A lower bound worked in full for HPP⁺, (4e, 4o)

The model geometry is linear, with these bond lengths in Å: P1–P2 1.87; P2–H 1.42. H is the Coulomb Hamiltonian of 4 electrons in the 4 natural orbitals of a ¹A₁ CASSCF/cc-pVDZ solution, with 13 inner orbitals (9 a₁, 2 b₁, 2 b₂) kept full.

Orbitals (C2v labels; main atomic weights):
1 (b₁), 2 (b₂): π(P1–P2); P2 3p 55%, P1 3p 43%
3 (b₁), 4 (b₂): π*(P1–P2); P1 3p 54%, P2 3p 44%

With E_pq = Σ_σ a†_pσ a_qσ, and leaving out the constant energy of the nuclei and inner orbitals, H = Σ h_pq E_pq + ½ Σ (pq|rs)(E_pq E_rs − δ_qr E_ps). The integrals below, rounded to whole millihartrees (mEh), define this finite model, whose lower bounds say nothing about the continuum. Those not related to them by permutation symmetry are zero.
h₁₁ = −1648, h₂₂ = −1648, h₃₃ = −1422, h₄₄ = −1422, h₁₃ = 18, h₂₄ = −18
(11|11) = 367, (22|22) = 367, (33|33) = 366, (44|44) = 366, (11|22) = 335, (11|33) = 356, (11|44) = 327, (22|33) = 327, (22|44) = 356, (33|44) = 334
(12|12) = 16, (13|13) = 102, (14|14) = 11, (23|23) = 11, (24|24) = 102, (34|34) = 16
(11|13) = −6, (11|24) = 5, (12|14) = 1, (12|23) = −1, (12|34) = −14, (13|22) = −5, (13|24) = −79, (13|33) = 5, (13|44) = 4, (14|23) = −11, (14|34) = 1, (22|24) = 6, (23|34) = −1, (24|33) = −4, (24|44) = −5

Enclose its lowest singlet energy E by a trial state and a certificate short enough to check.

Energy bounds are rounded outwards (lower ones down, upper ones up), and floors on eigenvalues and the certificate's constant are rounded down. Gaps come from the printed energies.

The determinant Φ with occupations |2200⟩ has E₀ = 2h₁₁ + 2h₂₂ + (11|11) + (22|22) + 4(11|22) − 2(12|12) = −4550. These orthogonal functions have its spin:
E₃₁E₄₂Φ, with squared norm 4 and coupling to Φ 4(13|24) − 2(14|23) = −294
E₃₁²Φ/2, with coupling to Φ (13|13) = 102, lies −2h₁₁ + 2h₃₃ − (11|11) + (33|33) − 4(11|22) + 4(22|33) + 2(12|12) − 2(23|23) = 429 above it
E₄₂²Φ/2, with coupling to Φ (24|24) = 102
E₃₁²E₄₂²Φ/4, with coupling to Φ 0
On Φ and these, H − E₀ has the lower triangle [0; −294, 2488; 102, −288, 429; 102, −288, 0, 429; 0, −294, 102, 102, 898]. The coefficients 1, 0.08, −0.18, −0.18, 0.06 give E ≤ −4550 − 64.1648/1.094 ≤ −4608.65. Full CI, which is numerically exact, gives E ≤ −4611.348, so the correlation energy E₀ − E is 61.348 mEh.

On 4 electrons, H is a sum over pairs of K = (h + h′)/3 + v, where h and h′ act on the pair's two electrons and v is their repulsion. A singlet has on average 3 singlet and 3 triplet pairs. Each costs at least K's lowest eigenvalue for its spin (the D condition). The normalized pair 11 has 2×(−1648)/3 + 367 = −731.7, and 12 has (−1648 − 1648)/3 + 335 ± 16. Here are K's blocks, as rounded lower triangles, each with a floor on its eigenvalues that was proved by exact elimination.
Singlet 11, 13, 22, 24, 33, 44: [−731.7; 0, −565.3; 16.0, −1.4, −731.7; 1.4, −25.0, 0, −565.3; 102.0, 15.6, 11.0, −1.4, −582.0; 11.0, 1.4, 102.0, −15.6, 16.0, −582.0] ≥ −790.8
Singlet 12, 14, 23, 34: [−747.7; 0, −685.3; 0, −93.0, −685.3; −90.0, 11.0, −11.0, −598.0] ≥ −790.2
Triplet 12, 14, 23, 34: [−779.7; −2.0, −707.3; −2.0, 65.0, −707.3; −68.0, 9.0, 9.0, −630.0] ≥ −806.0
Triplet 13, 24: [−769.3; −3.0, −769.3] ≥ −772.4
So E ≥ −3×790.8 − 3×806.0 = −4790.4, a gap of 292% of the correlation energy.

Holes give the Q condition. The full shell has the Fock elements F₁₁ = −1648 + 367 + 2×335 − 16 + 2×356 − 102 + 2×327 − 11 = 626, F₂₂ = −1648 + 367 + 2×335 − 16 + 2×327 − 11 + 2×356 − 102 = 626, F₃₃ = −1422 + 366 + 2×356 − 102 + 2×327 − 11 + 2×334 − 16 = 849, F₄₄ = −1422 + 366 + 2×327 − 11 + 2×356 − 102 + 2×334 − 16 = 849, F₁₃ = 15 and F₂₄ = −15, and the energy tr(h + F) = −3190. Its 4 holes have −F for h and the same repulsion, and form 3 singlet and 3 triplet pairs.
Singlet 11, 13, 22, 24, 33, 44: [−50.3; −15.6, −33.7; 16.0, −1.4, −50.3; 1.4, −25.0, 15.6, −33.7; 102.0, 0, 11.0, −1.4, −200.0; 11.0, 1.4, 102.0, 0, 16.0, −200.0] ≥ −259.1
Singlet 12, 14, 23, 34: [−66.3; 11.0, −153.7; −11.0, −93.0, −153.7; −90.0, 0, 0, −216.0] ≥ −258.5
Triplet 12, 14, 23, 34: [−98.3; 9.0, −175.7; 9.0, 65.0, −175.7; −68.0, −2.0, −2.0, −248.0] ≥ −274.4
Triplet 13, 24: [−237.7; −3.0, −237.7] ≥ −240.7
So E ≥ −3190 − 3×259.1 − 3×274.4 = −4790.5, a gap of 292%.

Subtracting squares first does better. Let γ_pq = ⟨E_pq⟩ and Γ_pq,rs = Σ_στ ⟨a†_pσ a†_qτ a_sτ a_rσ⟩ = Γ_qp,sr = Γ_rs,pq in a real state, so that ⟨H⟩ = Σ h_pq γ_pq + ½ Σ (pr|qs) Γ_pq,rs. ‖B‖² is ⟨B†B⟩ summed over any spin components, P†_pq = a†_p↑a†_q↓ + a†_q↑a†_p↓ (one term if p = q), and σ_pq = a†_p σ a_q with Pauli's matrices.
s₁ = ‖E₁₃ − 0.6E₂₄ + 0.28E₃₁ − 0.27E₄₂‖² = 0.0784γ₁₁ + 0.0729γ₂₂ + γ₃₃ + 0.36γ₄₄ + 1.0784Γ₁₃,₃₁ + 0.4329Γ₂₄,₄₂ + 0.56Γ₁₁,₃₃ − 0.876Γ₁₂,₃₄ − 1.3512Γ₁₄,₃₂ + 0.324Γ₂₂,₄₄
s₂ = ‖E₂₄ + 0.19E₄₂ − 0.16E₃₁ − 0.15E₃₃‖² = 0.0256γ₁₁ + 0.0361γ₂₂ + 0.0225γ₃₃ + γ₄₄ + 0.048γ₁₃ + 0.0256Γ₁₃,₃₁ + 1.0361Γ₂₄,₄₂ + 0.0225Γ₃₃,₃₃ − 0.32Γ₁₂,₃₄ + 0.048Γ₁₃,₃₃ − 0.0608Γ₁₄,₃₂ + 0.38Γ₂₂,₄₄ − 0.357Γ₂₃,₄₃
s₃ = ‖P†₂₂ + 0.85P†₁₁ + 0.23P†₄₄ + 0.2P†₃₃‖² = 1.8154 − 0.7225γ₁₁ − γ₂₂ − 0.04γ₃₃ − 0.0529γ₄₄ + 0.36125Γ₁₁,₁₁ + 0.5Γ₂₂,₂₂ + 0.02Γ₃₃,₃₃ + 0.02645Γ₄₄,₄₄ + 0.85Γ₁₁,₂₂ + 0.17Γ₁₁,₃₃ + 0.1955Γ₁₁,₄₄ + 0.2Γ₂₂,₃₃ + 0.23Γ₂₂,₄₄ + 0.046Γ₃₃,₄₄
s₄ = ‖σ₂₄ − 0.86σ₁₃ − 0.25σ₄₂ + 0.23σ₃₁‖² = 0.1587γ₁₁ + 0.1875γ₂₂ + 2.2188γ₃₃ + 3γ₄₄ − 1.585Γ₁₃,₁₃ − 0.7925Γ₁₃,₃₁ − 2.125Γ₂₄,₂₄ − 1.0625Γ₂₄,₄₂ + 1.1868Γ₁₁,₃₃ − 0.89Γ₁₂,₃₄ − 1.78Γ₁₂,₄₃ + 3.67Γ₁₄,₂₃ + 1.835Γ₁₄,₃₂ + 1.5Γ₂₂,₄₄
s₅ = ‖P†₁₁ − 0.45P†₁₃ + 0.23P†₃₃ + 0.2P†₂₄‖² = 1.5379 − 1.2025γ₁₁ − 0.04γ₂₂ − 0.2554γ₃₃ − 0.04γ₄₄ + 1.107γ₁₃ + 0.5Γ₁₁,₁₁ + 0.2025Γ₁₃,₁₃ + 0.2025Γ₁₃,₃₁ + 0.04Γ₂₄,₂₄ + 0.04Γ₂₄,₄₂ + 0.02645Γ₃₃,₃₃ − 0.9Γ₁₁,₁₃ + 0.4Γ₁₁,₂₄ + 0.23Γ₁₁,₃₃ − 0.18Γ₁₃,₂₄ − 0.207Γ₁₃,₃₃ − 0.18Γ₁₃,₄₂ + 0.092Γ₂₄,₃₃
s₆ = ‖E₁₂ − 0.91E₃₄ + 0.89E₂₁ − 0.83E₄₃‖² = 0.7921γ₁₁ + γ₂₂ + 0.6889γ₃₃ + 0.8281γ₄₄ + 1.7921Γ₁₂,₂₁ + 1.517Γ₃₄,₄₃ + 1.78Γ₁₁,₂₂ − 3.2798Γ₁₃,₂₄ − 3.2974Γ₁₄,₂₃ + 1.5106Γ₃₃,₄₄
s₇ = ‖E₂₁ − 0.94E₄₃ − 0.9E₁₂ + 0.84E₃₄‖² = γ₁₁ + 0.81γ₂₂ + 0.8836γ₃₃ + 0.7056γ₄₄ + 1.81Γ₁₂,₂₁ + 1.5892Γ₃₄,₄₃ − 1.8Γ₁₁,₂₂ + 3.372Γ₁₃,₂₄ − 3.392Γ₁₄,₂₃ − 1.5792Γ₃₃,₄₄
s₈ = ‖E₁₄ − 0.98E₂₃ + 0.06E₁₂‖² = 0.0036γ₂₂ + 0.9604γ₃₃ + γ₄₄ + 0.12γ₂₄ + 0.0036Γ₁₂,₂₁ + Γ₁₄,₄₁ + 0.9604Γ₂₃,₃₂ + 0.12Γ₁₂,₄₁ − 0.1176Γ₁₃,₂₂ − 1.96Γ₁₃,₄₂
s₉ = ‖E₃₃ − 0.99E₄₄ + 0.97E₁₁ − 0.97E₂₂‖² = 0.9409γ₁₁ + 0.9409γ₂₂ + γ₃₃ + 0.9801γ₄₄ + 0.9409Γ₁₁,₁₁ − 1.8818Γ₁₂,₁₂ + 1.94Γ₁₃,₁₃ − 1.9206Γ₁₄,₁₄ + 0.9409Γ₂₂,₂₂ − 1.94Γ₂₃,₂₃ + 1.9206Γ₂₄,₂₄ + Γ₃₃,₃₃ − 1.98Γ₃₄,₃₄ + 0.9801Γ₄₄,₄₄
s₁₀ = ‖E₂₃ + 0.95E₁₄ + 0.44E₁₂‖² = 0.1936γ₂₂ + γ₃₃ + 0.9025γ₄₄ + 0.836γ₂₄ + 0.1936Γ₁₂,₂₁ + 0.9025Γ₁₄,₄₁ + Γ₂₃,₃₂ + 0.836Γ₁₂,₄₁ + 0.88Γ₁₃,₂₂ + 1.9Γ₁₃,₄₂

In ⟨H⟩ − 132s₁ − 82s₂ − 23s₃ − 9.3s₄ − 9s₅ − 8s₆ − 11s₇ − 28.9s₈ − 7s₉ − 1.5s₁₀, these coefficients change:
constant: −1.8154×23 − 1.5379×9 ≥ −55.6
γ₁₁: −1648 − 0.0784×132 − 0.0256×82 + 0.7225×23 − 0.1587×9.3 + 1.2025×9 − 0.7921×8 − 11 − 0.9409×7 ≈ −1658.41
γ₂₂: −1648 − 0.0729×132 − 0.0361×82 + 23 − 0.1875×9.3 + 0.04×9 − 8 − 0.81×11 − 0.0036×28.9 − 0.9409×7 − 0.1936×1.5 ≈ −1662.86
γ₃₃: −1422 − 132 − 0.0225×82 + 0.04×23 − 2.2188×9.3 + 0.2554×9 − 0.6889×8 − 0.8836×11 − 0.9604×28.9 − 7 − 1.5 ≈ −1624.75
γ₄₄: −1422 − 0.36×132 − 82 + 0.0529×23 − 3×9.3 + 0.04×9 − 0.8281×8 − 0.7056×11 − 28.9 − 0.9801×7 − 0.9025×1.5 ≈ −1629.34
γ₁₃: 36 − 0.048×82 − 1.107×9 ≈ 22.1
γ₂₄: −36 − 0.12×28.9 − 0.836×1.5 ≈ −40.72
Γ₁₁,₁₁: 183.5 − 0.36125×23 − 0.5×9 − 0.9409×7 ≈ 164.1
Γ₁₂,₁₂: 335 + 1.8818×7 ≈ 348.17
Γ₁₂,₂₁: 16 − 1.7921×8 − 1.81×11 − 0.0036×28.9 − 0.1936×1.5 ≈ −18.64
Γ₁₃,₁₃: 356 + 1.585×9.3 − 0.2025×9 − 1.94×7 ≈ 355.34
Γ₁₃,₃₁: 102 − 1.0784×132 − 0.0256×82 + 0.7925×9.3 − 0.2025×9 ≈ −36.9
Γ₁₄,₁₄: 327 + 1.9206×7 ≈ 340.44
Γ₁₄,₄₁: 11 − 28.9 − 0.9025×1.5 ≈ −19.25
Γ₂₂,₂₂: 183.5 − 0.5×23 − 0.9409×7 ≈ 165.41
Γ₂₃,₂₃: 327 + 1.94×7 = 340.58
Γ₂₃,₃₂: 11 − 0.9604×28.9 − 1.5 ≈ −18.26
Γ₂₄,₂₄: 356 + 2.125×9.3 − 0.04×9 − 1.9206×7 ≈ 361.96
Γ₂₄,₄₂: 102 − 0.4329×132 − 1.0361×82 + 1.0625×9.3 − 0.04×9 ≈ −30.58
Γ₃₃,₃₃: 183 − 0.0225×82 − 0.02×23 − 0.02645×9 − 7 ≈ 173.46
Γ₃₄,₃₄: 334 + 1.98×7 = 347.86
Γ₃₄,₄₃: 16 − 1.517×8 − 1.5892×11 ≈ −13.62
Γ₄₄,₄₄: 183 − 0.02645×23 − 0.9801×7 ≈ 175.53
Γ₁₁,₁₃: −12 + 0.9×9 = −3.9
Γ₁₁,₂₂: 16 − 0.85×23 − 1.78×8 + 1.8×11 = 2.01
Γ₁₁,₂₄: 2 − 0.4×9 = −1.6
Γ₁₁,₃₃: 102 − 0.56×132 − 0.17×23 − 1.1868×9.3 − 0.23×9 ≈ 11.06
Γ₁₁,₄₄: 11 − 0.1955×23 ≈ 6.5
Γ₁₂,₃₄: −158 + 0.876×132 + 0.32×82 + 0.89×9.3 ≈ −7.85
Γ₁₂,₄₁: 2 − 0.12×28.9 − 0.836×1.5 ≈ −2.72
Γ₁₂,₄₃: −22 + 1.78×9.3 ≈ −5.45
Γ₁₃,₂₂: −2 + 0.1176×28.9 − 0.88×1.5 ≈ 0.08
Γ₁₃,₂₄: −28 + 0.18×9 + 3.2798×8 − 3.372×11 ≈ −37.23
Γ₁₃,₃₃: 10 − 0.048×82 + 0.207×9 ≈ 7.93
Γ₁₃,₄₂: −22 + 0.18×9 + 1.96×28.9 − 1.9×1.5 ≈ 33.41
Γ₁₄,₂₃: −28 − 3.67×9.3 + 3.2974×8 + 3.392×11 ≈ 1.56
Γ₁₄,₃₂: −158 + 1.3512×132 + 0.0608×82 − 1.835×9.3 ≈ 8.28
Γ₂₂,₃₃: 11 − 0.2×23 = 6.4
Γ₂₂,₄₄: 102 − 0.324×132 − 0.38×82 − 0.23×23 − 1.5×9.3 ≈ 8.83
Γ₂₃,₄₃: −8 + 0.357×82 ≈ 21.27
Γ₂₄,₃₃: −2 − 0.092×9 ≈ −2.83
Γ₃₃,₄₄: 16 − 0.046×23 − 1.5106×8 + 1.5792×11 ≈ 20.23
Sharing each, unrounded, among its equal moments gives new integrals, and a new K.
Singlet 11, 13, 22, 24, 33, 44: [−777.39; 2.45, −775.95; 2.01, 0.06, −777.74; −1.13, −1.91, −1.11, −766.02; 11.06, 10.81, 6.40, −2.00, −736.25; 6.50, 1.41, 8.83, −16.67, 20.23, −735.17] ≥ −780.35
Singlet 12, 14, 23, 34: [−777.56; −3.15, −774.73; −2.32, 4.92, −773.54; −6.65, 8.68, 2.85, −750.45] ≥ −780.00
Triplet 12, 14, 23, 34: [−740.27; −0.43, −736.22; 0.32, −3.36, −737.03; −1.20, 6.68, −4.85, −723.22] ≥ −740.37
Triplet 13, 24: [−702.15; −35.32, −704.86] ≥ −738.86
So E ≥ −55.6 − 3×780.35 − 3×740.37 = −4617.76, a gap of 10%, and with the short trial state −4617.76 ≤ E ≤ −4608.65.

What each square buys, with the weights optimized afresh each time:
square | E ≥ with those up to it | E ≥ with all but it
s₁ | −4662.8 | −4762.6
s₂ | −4654.8 | −4639.7
s₃ | −4636.7 | −4623.2
s₄ | −4629.7 | −4630.5
s₅ | −4628.0 | −4622.0
s₆ | −4623.3 | −4623.9
s₇ | −4622.8 | −4623.1
s₈ | −4620.5 | −4621.8
s₉ | −4617.1 | −4620.4
s₁₀ | −4616.6 | −4617.1

A semidefinite program over all squares of aa, a†a† and a†a (DQG) certifies −4613.98 (a gap of 4.3%, in 0.02 s). Adding T1 and T2′, the sums of two squares of cubic operators whose three-electron terms cancel, gives −4612.132 (a gap of 1.3%, in 0.04 s).